Masses 1, 2 and 4 with charges 3, 2 and 1 in a 3D trap, at coupling 0.2

In the 3D continuum (ħ = 1), with no exchange symmetry imposed,
H = p₁²/2 + p₂²/4 + p₃²/8 + 3r₁²/2 + r₂² + r₃²/2 + 1.2/r₁₂ + 0.6/r₁₃ + 0.4/r₂₃.
Bound the lowest energy E.

Final and intermediate bounds are rounded outwards (lower ones down, upper ones up), with their coefficients rounded in the safe direction. Gaps come from the printed bounds.

1. No repulsion. Dropping the positive repulsion leaves independent oscillators, so E ≥ (3/2)(√3 + 1 + 1/2) ≥ 4.848.

2. Tangents. By convexity in r², g/r ≥ 3g/(2d) − gr²/(2d³):
d = 1.4: 1.2/r₁₂ ≥ 1.2857 − 0.438r₁₂²/2
d = 1.4: 0.6/r₁₃ ≥ 0.6428 − 0.219r₁₃²/2
d = 1.4: 0.4/r₂₃ ≥ 0.4285 − 0.146r₂₃²/2
The potential is then at least 2.357 + Σ Kᵢⱼrᵢ·rⱼ/2, with K = [2.343, 0.438, 0.219; 0.438, 1.416, 0.146; 0.219, 0.146, 0.635].

3. A sum of squares. For symmetric B and the mass matrix M, Σ ‖(∇ⱼ + (Br)ⱼ)ψ‖²/(2mⱼ) ≥ 0 says that the kinetic energy plus r·BM⁻¹Br/2 is at least (3/2)Σ Bᵢᵢ/mᵢ. B = [1.52, 0.19, 0.11; 0.19, 1.65, 0.1; 0.11, 0.1, 1.56] leaves
K − BM⁻¹B = [0.011525, −0.0103, −0.0006; −0.0103, 0.01615, 0.0036; −0.0006, 0.0036, 0.0095],
which is diagonally dominant, hence nonnegative. Dropping it, E ≥ 2.357 + (3/2)(1.52 + 1.65/2 + 1.56/4) ≥ 6.459.

4. A Gaussian trial state. In exp(−r·Cr/20), ⟨pᵢ²⟩ = 0.15Cᵢᵢ, and each Cartesian component has the covariance 5C⁻¹. A component of rᵢⱼ has the variance σ² = 5(C⁻¹ᵢᵢ + C⁻¹ⱼⱼ − 2C⁻¹ᵢⱼ), and ⟨1/rᵢⱼ⟩ = √(2/π)/σ. Take C = [15, 2, 1; 2, 16, 1; 1, 1, 15], whose leading minors are 15, 236, 3513, with C⁻¹ = [239, −29, −14; −29, 224, −13; −14, −13, 236]/3513.
Kinetic energy: 0.075(15 + 16/2 + 15/4) ≤ 2.0063
Trap: (15/2)(3·239 + 2·224 + 236)/3513 ≤ 2.9911
Repulsion: √(1405.2/π)·(1.2/√521 + 0.6/√503 + 0.4/√486) ≤ 2.0615
So E ≤ 2.0063 + 2.9911 + 2.0615 ≤ 7.059.

Result: 6.459 ≤ E ≤ 7.059. The gap is 27.1% of the trial energy's rise above step 1, 2.211.

Second case. With no exchange symmetry imposed,
H = p₁²/2 + p₂²/4 + p₃²/8 + 3r₁²/2 + r₂² + r₃²/2 + 3/r₁₂ + 1.5/r₁₃ + 1/r₂₃.

1. No repulsion. As in the last case.

2. Tangents. By convexity in r², g/r ≥ 3g/(2d) − gr²/(2d³):
d = 1.7: 3/r₁₂ ≥ 2.6470 − 0.611r₁₂²/2
d = 1.6: 1.5/r₁₃ ≥ 1.4062 − 0.367r₁₃²/2
d = 1.6: 1/r₂₃ ≥ 0.9375 − 0.245r₂₃²/2
The potential is then at least 4.9907 + Σ Kᵢⱼrᵢ·rⱼ/2, with K = [2.022, 0.611, 0.367; 0.611, 1.144, 0.245; 0.367, 0.245, 0.388].

3. A sum of squares. B = [1.4, 0.28, 0.2; 0.28, 1.44, 0.19; 0.2, 0.19, 1.13] leaves
K − BM⁻¹B = [0.0128, 0.0079, 0.0039; 0.0079, 0.019775, −0.001475; 0.0039, −0.001475, 0.010725],
which is diagonally dominant, hence nonnegative. Dropping it, E ≥ 4.9907 + (3/2)(1.4 + 1.44/2 + 1.13/4) ≥ 8.594.

4. A Gaussian trial state. Take C = [13, 4, 2; 4, 13, 2; 2, 2, 11], whose leading minors are 13, 153, 1611, with C⁻¹ = [139, −40, −18; −40, 139, −18; −18, −18, 153]/1611.
Kinetic energy: 0.075(13 + 13/2 + 11/4) ≤ 1.6688
Trap: (15/2)(3·139 + 2·139 + 153)/1611 ≤ 3.9479
Repulsion: √(644.4/π)·(3/√358 + 1.5/√328 + 1/√328) ≤ 4.2479
So E ≤ 1.6688 + 3.9479 + 4.2479 ≤ 9.865.

Result: 8.594 ≤ E ≤ 9.865. The gap is 25.3% of the trial energy's rise above step 1, 5.017.

Third case. With no exchange symmetry imposed,
H = p₁²/2 + p₂²/4 + p₃²/8 + 3r₁²/2 + r₂² + r₃²/2 + 6/r₁₂ + 3/r₁₃ + 2/r₂₃.

1. No repulsion. Dropping the positive repulsion leaves independent oscillators, so E ≥ (3/2)(√3 + 1 + 1/2) ≥ 4.84.

2. Tangents. By convexity in r², g/r ≥ 3g/(2d) − gr²/(2d³):
d = 2: 6/r₁₂ ≥ 4.5 − 0.75r₁₂²/2
d = 2: 3/r₁₃ ≥ 2.25 − 0.375r₁₃²/2
d = 2: 2/r₂₃ ≥ 1.5 − 0.25r₂₃²/2
The potential is then at least 8.25 + Σ Kᵢⱼrᵢ·rⱼ/2, with K = [1.875, 0.75, 0.375; 0.75, 1, 0.25; 0.375, 0.25, 0.375].

3. A sum of squares. B = [1.33, 0.37, 0.21; 0.37, 1.29, 0.19; 0.21, 0.19, 1.09] leaves
K − BM⁻¹B = [0.026625, 0.009275, 0.003325; 0.009275, 0.022025, −0.002025; 0.003325, −0.002025, 0.015825],
which is diagonally dominant, hence nonnegative. Dropping it, E ≥ 8.25 + (3/2)(1.33 + 1.29/2 + 1.09/4) ≥ 11.62.

4. A Gaussian trial state. Take C = [12, 5, 3; 5, 11, 2; 3, 2, 8], whose leading minors are 12, 107, 769, with C⁻¹ = [84, −34, −23; −34, 87, −9; −23, −9, 107]/769.
Kinetic energy: 0.075(12 + 11/2 + 8/4) ≤ 1.463
Trap: (15/2)(3·84 + 2·87 + 107)/769 ≤ 5.199
Repulsion: √(307.6/π)·(6/√239 + 3/√237 + 2/√212) ≤ 7.128
So E ≤ 1.463 + 5.199 + 7.128 = 13.79.

Result: 11.62 ≤ E ≤ 13.79. The gap is 24.2% of the trial energy's rise above step 1, 8.95.